Building the Kantorovich potential of four electrons on 10 sites of a diamond lattice

A finite lattice model has four electrons, at most one per site. With coordinates in units of 1/√3, the sites are A (6,1,0), B (4,3,0), C (1,2,1), D (5,2,1), E (3,4,1), F (0,1,2), G (2,3,2), H (6,3,2), J (1,0,3), K (7,2,3). The Coulomb pair energy 60/r is rounded to w = 60, 37, 31, 26, 24, 21, 20, 18, 16, 15 at squared distances r² = 1, 8/3, 11/3, 16/3, 19/3, 8, 9, 35/3, 40/3, 17. The mean occupations are ρ = A 0.6, B 0.5, C 0.3, D 0.5, E 0.4, F 0.2, G 0.3, H 0.5, J 0.2, K 0.5. A plan is a mixture of configurations (lists of occupied sites) with these means, and V is the least mean repulsion of any plan. No quantum state with these occupations has less.

The pair energies are
   B  C  D  E  F  G  H  J  K
A 37 20 60 24 16 21 37 18 31
B    31 60 60 21 37 37 20 24
C       26 37 60 60 20 37 16
D          37 20 31 60 21 37
E             24 60 31 21 21
F                37 16 60 15
G                   26 31 20
H                      18 60
J                         16

Given any potential u on the sites, call a configuration's repulsion minus its sum of u its net energy. If c is the lowest of the 210 net energies, averaging gives V ≥ c + Σ u_i ρ_i. Start from the Hartree potential Σ_{j≠i} w_ij ρ_j, rounded: u = A 111, B 135, C 111, D 155, E 127, F 96, G 125, H 134, J 89, K 105. The lowest is DEFK, with c = 154 − 155 − 127 − 96 − 105 = −329, so V ≥ −329 + 489.7 = 160.7.

If every lowest configuration has at most k electrons in a set S, but ρ(S) > k, raising u on S by δ gains δ(ρ(S) − k), until a fuller configuration ties. Each step scans many sets for an S with a large gain. It lists the configurations that are lowest, then one that ties with them soonest and its present net energy.
1. S = ABCGJ has ρ = 1.9 but gets none from DEFK. BGHJ has 3 there, at 169 − 135 − 125 − 134 − 89 = −314, so δ = 15/3 = 5. Now u = (116, 140, 116, 155, 127, 96, 130, 134, 94, 105), c = −329, V ≥ 170.2.
2. S = A has ρ = 0.6 but gets none from BGHJ, CDEK, DEFK. ABGH has 1 there, at 195 − 116 − 140 − 130 − 134 = −325, so δ = 4. Now u = (120, 140, 116, 155, 127, 96, 130, 134, 94, 105), c = −329, V ≥ 172.6.
3. S = ADHK has ρ = 2.1 but gets at most 2 from ABGH, AEFH, BGHJ, CDEK, DEFK. ADGK has 3 there, at 200 − 120 − 155 − 130 − 105 = −310, so δ = 19. Now u = (139, 140, 116, 174, 127, 96, 130, 153, 94, 124), c = −367, V ≥ 174.5.
4. S = ABCDFJ has ρ = 2.3 but gets 2 from ABGH, ADGK, AEFH, CDEK, DEFK. ABCH has 3 there, at 182 − 139 − 140 − 116 − 153 = −366, so δ = 1. Now u = (140, 141, 117, 175, 127, 97, 130, 153, 95, 124), c = −369, V ≥ 174.8.
5. S = J has ρ = 0.2 but gets none from ABCH, ABGH, ADGK, AEFH, CDEK, DEFK. DEJK has 1 there, at 153 − 175 − 127 − 95 − 124 = −368, so δ = 1. Now u = (140, 141, 117, 175, 127, 97, 130, 153, 96, 124), c = −369, V ≥ 175.

The lowest configurations can now be mixed into ρ, and such a plan attains the bound:
probability | configuration | repulsion | sum of u
0.3 | ABCH | 37 + 20 + 37 + 31 + 37 + 20 = 182 | 551
0.2 | ABGH | 37 + 21 + 37 + 37 + 37 + 26 = 195 | 564
0.2 | DEFK | 37 + 20 + 37 + 24 + 21 + 15 = 154 | 523
0.2 | DEJK | 37 + 21 + 37 + 21 + 21 + 16 = 153 | 522
0.1 | ADGK | 60 + 21 + 31 + 31 + 37 + 20 = 200 | 569
Hence V = 0.3·182 + 0.2·195 + 0.2·154 + 0.2·153 + 0.1·200 = 175, which is 69.71 below the mean field, Σ_{i<j} w_ij ρ_i ρ_j = 244.71. Relative to that 69.71, the gap was 21% initially, 6.9% after step 1, 0.72% after step 3 and 0.29% after step 4.

An error in the potential leaves the bound valid, at this price:
change | a lowest configuration | change in c | change in Σ u_i ρ_i | loss
u_A + 5 | ABCH | −5 | 3 | 2
u_A − 5 | CDEK | 0 | −3 | 3
u_D + 5 | ADGK | −5 | 2.5 | 2.5
u_D − 5 | ABCH | 0 | −2.5 | 2.5
u_K + 5 | ADGK | −5 | 2.5 | 2.5
u_K − 5 | ABCH | 0 | −2.5 | 2.5
u_C + 5 | ABCH | −5 | 1.5 | 3.5
u_C − 5 | ABGH | 0 | −1.5 | 1.5